One electron on the bare nuclei of C₄H₅NO₂ (SMILES CC(C#N)C(=O)O)

The 12 nuclei of C₄H₅NO₂ are fixed by this idealized Z-matrix, in bohr and degrees:
C1
C2 C1 2.9
C3 C2 2.75 C1 111
N4 C3 2.2 C2 180
C5 C2 2.85 C1 110 C3 120
O6 C5 2.3 C2 128 C1 −110
O7 C5 2.55 C2 112 C1 70
H8 C1 2.05 C2 111 C3 60
H9 C1 2.05 C2 111 C3 −65
H10 C1 2.05 C2 111 C3 180
H11 C2 2.05 C1 110 H8 −60
H12 O7 1.85 C5 104 C2 180
One nonrelativistic electron in ℝ³ has H = −½Δ − Σ Zᵢ/rᵢ in atomic units. We enclose the deepest levels of this ion, C₄H₅NO₂⁵¹⁺.

Bounds are rounded outwards (lower ones down, upper ones up). Percentages come from the printed numbers.

Near a nucleus Z, the other 11 attract by Φ + U₁ + U₂ + …, where the multipole Uₗ has the angular mean square (Mₗrˡ)²/(2l+1), so M₁ is the field. Its 1s level should be near e = −Z²/2 − Φ. Distances are shown rounded, but all sums use them unrounded.
C1: Φ = 6/2.9 + 6/4.66 + 7/6.57 + 6/4.71 + 8/6.46 + 8/5.62 + 3×1/2.05 + 1/4.08 + 1/7.20 ≈ 10.204, so e ≈ −28.204. The fields, 0.71 from C2, 0.28 from C3, 0.27 from C5, 0.25 from O7 and 7 more, combine to M₁ = 1.44; M₂ = 0.247 and M₃ = 0.190.
C2: Φ = 6/2.9 + 6/2.75 + 7/4.95 + 6/2.85 + 8/4.64 + 8/4.48 + 3×1/4.11 + 1/2.05 + 1/6.02 ≈ 12.666, so e ≈ −30.666. The fields, 0.79 from C3, 0.74 from C5, 0.71 from C1, 0.40 from O7 and 7 more, combine to M₁ = 0.971; M₂ = 0.254 and M₃ = 0.276.
C3: Φ = 6/4.66 + 6/2.75 + 7/2.2 + 6/4.54 + 8/5.22 + 8/6.81 + 1/5.17 + 1/5.24 + 1/6.44 + 1/3.92 + 1/8.02 ≈ 11.602, so e ≈ −29.602. The fields, 1.4 from N4, 0.79 from C2, 0.29 from O6, 0.29 from C5 and 7 more, combine to M₁ = 0.482; M₂ = 1.03 and M₃ = 0.194.
N4: Φ = 6/6.57 + 6/4.95 + 6/2.2 + 6/6.45 + 8/6.53 + 8/8.85 + 1/6.74 + 1/6.84 + 1/8.48 + 1/5.93 + 1/9.89 ≈ 8.595, so e ≈ −33.095. The fields, 1.2 from C3, 0.24 from C2, 0.19 from O6, 0.14 from C5 and 7 more, combine to M₁ = 2.06; M₂ = 0.672 and M₃ = 0.271.
C5: Φ = 6/4.71 + 6/2.85 + 6/4.54 + 7/6.45 + 8/2.3 + 8/2.55 + 1/6.51 + 1/5.12 + 1/5.19 + 1/4.01 + 1/3.49 ≈ 13.478, so e ≈ −31.478. The fields, 1.5 from O6, 1.2 from O7, 0.74 from C2, 0.29 from C3 and 7 more, combine to M₁ = 0.230; M₂ = 0.799 and M₃ = 0.457.
O6: Φ = 6/6.46 + 6/4.64 + 6/5.22 + 7/6.53 + 6/2.3 + 8/4.20 + 1/8.23 + 1/6.29 + 1/7.18 + 1/5.98 + 1/4.15 ≈ 9.786, so e ≈ −41.786. The fields, 1.1 from C5, 0.45 from O7, 0.28 from C2, 0.22 from C3 and 7 more, combine to M₁ = 2.15; M₂ = 0.604 and M₃ = 0.223.
O7: Φ = 6/5.62 + 6/4.48 + 6/6.81 + 7/8.85 + 6/2.55 + 8/4.20 + 1/7.46 + 1/6.28 + 1/5.11 + 1/4.85 + 1/1.85 ≈ 9.572, so e ≈ −41.572. The fields, 0.92 from C5, 0.45 from O6, 0.30 from C2, 0.29 from H12 and 7 more, combine to M₁ = 1.86; M₂ = 0.469 and M₃ = 0.194.

Cutting space into disjoint balls and their exterior, with Neumann conditions, lowers every level. For a nucleus alone in a ball of radius d, the slopes of hydrogen's regular s and p solutions at Zd give floors, in units of Z²: O (d = 0.7) has its first two levels above −0.503×64 and −0.181×64; N (d = 0.8) has its first two levels above −0.503×49 and −0.181×49; C (d = 0.8) has its first two levels above −0.509×36 and −0.193×36; H (d = 0.5) has no level under −3.056. In C5's ball the others attract by at most Σ Z/(distance − 0.8) ≈ 6/3.91 + 6/2.05 + 6/3.74 + 7/5.65 + 8/1.5 + 8/1.75 + 1/5.71 + 1/4.32 + 1/4.39 + 1/3.21 + 1/2.69, which rounds up to 18.6. The exterior's potential is harmonic, so it is lowest on some ball's surface. For each ball, here are that attraction, the floors under its first two levels, and the floor under the potential on its surface.
ball | others | first | second | surface
C1 | 13.1 | −31.5 | −20.1 | −20.6
C2 | 16.8 | −35.2 | −23.8 | −24.3
C3 | 15.5 | −33.9 | −22.5 | −23.0
N4 | 11.0 | −35.7 | −19.9 | −19.8
C5 | 18.6 | −37.0 | −25.6 | −26.1
O6 | 12.1 | −44.3 | −23.7 | −23.6
O7 | 11.9 | −44.1 | −23.5 | −23.4
H11 (the worst H) | 14.5 | −17.6 | – | −16.5
So at most 7 levels lie under ρ = −26.1, set by C5's surface, and the ground energy is at least −44.3, against −1352 for the united atom.

With that count, Temple's lower bound lies about σ²/(−26.1 − e) under the energy of a trial function with variance σ². A plain 1s has σ² ≈ M₁²/Z² + 9M₂²/2Z⁴ + 45M₃²/Z⁶. The factor 1 + Σ Uₗ(1/(lZ²) + r/((l+1)Z)), over l ≤ L, cancels those multipoles and gains about 9M₁²/4Z⁴ + 15M₂²/2Z⁶ + 525M₃²/8Z⁸.
C1: σ² ≈ 1.44²/36 + 0.247²/288 + 0.190²/1037 ≈ 0.058, and with every remainder bounded it is at most 0.058, costing 0.058/2.10 = 0.028. Polarizing gains 0.0036 + 9.8×10⁻⁶ + 1.4×10⁻⁶, and leaves σ² ≤ 0.00059, 0.00018, 0.00013 for L = 1, 2, 3.
C2: σ² ≈ 0.971²/36 + 0.254²/288 + 0.276²/1037 ≈ 0.026, and with every remainder bounded it is at most 0.027, costing 0.027/4.57 = 0.0059. Polarizing gains 0.0016 + 1.0×10⁻⁵ + 3.0×10⁻⁶, and leaves σ² ≤ 0.00032, 0.00012, 3.2×10⁻⁵ for L = 1, 2, 3.
C3: σ² ≈ 0.482²/36 + 1.03²/288 + 0.194²/1037 ≈ 0.010, and with every remainder bounded it is at most 0.011, costing 0.011/3.50 = 0.0031. Polarizing gains 0.00040 + 0.00017 + 1.5×10⁻⁶, and leaves σ² ≤ 0.0040, 8.6×10⁻⁵, 4.9×10⁻⁵ for L = 1, 2, 3.
N4: σ² ≈ 2.06²/49 + 0.672²/534 + 0.271²/2614 ≈ 0.087, and with every remainder bounded it is at most 0.089, costing 0.089/7.00 = 0.013. Polarizing gains 0.0040 + 2.9×10⁻⁵ + 8.4×10⁻⁷, and leaves σ² ≤ 0.0015, 0.00019, 0.00015 for L = 1, 2, 3.
C5: σ² ≈ 0.230²/36 + 0.799²/288 + 0.457²/1037 ≈ 0.0039, and with every remainder bounded it is at most 0.0041, costing 0.0041/5.38 = 0.00076. Polarizing gains 9.2×10⁻⁵ + 0.00010 + 8.2×10⁻⁶, and leaves σ² ≤ 0.0026, 0.00028, 3.0×10⁻⁵ for L = 1, 2, 3.
O6: σ² ≈ 2.15²/64 + 0.604²/910 + 0.223²/5825 ≈ 0.073, and with every remainder bounded it is at most 0.073, costing 0.073/15.7 = 0.0046. Polarizing gains 0.0025 + 1.0×10⁻⁵ + 1.9×10⁻⁷, and leaves σ² ≤ 0.00064, 6.5×10⁻⁵, 5.2×10⁻⁵ for L = 1, 2, 3.
O7: σ² ≈ 1.86²/64 + 0.469²/910 + 0.194²/5825 ≈ 0.054, and with every remainder bounded it is at most 0.055, costing 0.055/15.5 = 0.0035. Polarizing gains 0.0019 + 6.3×10⁻⁶ + 1.5×10⁻⁷, and leaves σ² ≤ 0.00038, 3.9×10⁻⁵, 3.0×10⁻⁵ for L = 1, 2, 3.

Lehmann's method treats the 7 functions together: if (H−λ)(H−ρ) is negative on the span of m of them, m levels lie between λ and ρ. Terms between sites are bounded by Cauchy–Schwarz. This and Ritz's upper bounds take 1.0 s of interval arithmetic. The table has each level's enclosure without polarization, its widths before rounding as L grows, and the best enclosure.
level | near | L=0 | widths at L=1, 2, 3 | best | width/Φ
1 | O6 | [−41.7905, −41.7857] | 4×10⁻⁵, 4×10⁻⁶, 3×10⁻⁶ | [−41.788346, −41.788343] | 3×10⁻⁵%
2 | O7 | [−41.5752, −41.5716] | 2×10⁻⁵, 2×10⁻⁶, 2×10⁻⁶ | [−41.573549, −41.573547] | 2×10⁻⁵%
3 | N4 | [−33.108, −33.094] | 0.0002, 2×10⁻⁵, 2×10⁻⁵ | [−33.09889, −33.09886] | 0.0003%
4 | C5 | [−31.47907, −31.47831] | 0.0005, 5×10⁻⁵, 7×10⁻⁶ | [−31.478522, −31.478514] | 6×10⁻⁵%
5 | C2 | [−30.6721, −30.6661] | 7×10⁻⁵, 3×10⁻⁵, 7×10⁻⁶ | [−30.667852, −30.667844] | 6×10⁻⁵%
6 | C3 | [−29.6049, −29.6018] | 0.001, 3×10⁻⁵, 2×10⁻⁵ | [−29.60248, −29.60245] | 0.0003%
7 | C1 | [−28.232, −28.204] | 0.0003, 8×10⁻⁵, 6×10⁻⁵ | [−28.20792, −28.20786] | 0.0006%

The O levels spread over at least 0.214, from O6 up to O7. The C levels spread over at least 3.27, from C5 up to C1. To more digits N4's e is in [−33.0948162, −33.0948161], so level 3 lies between 0.00404 and 0.00408 below it. The balls' −44.3 was 6.0% too low.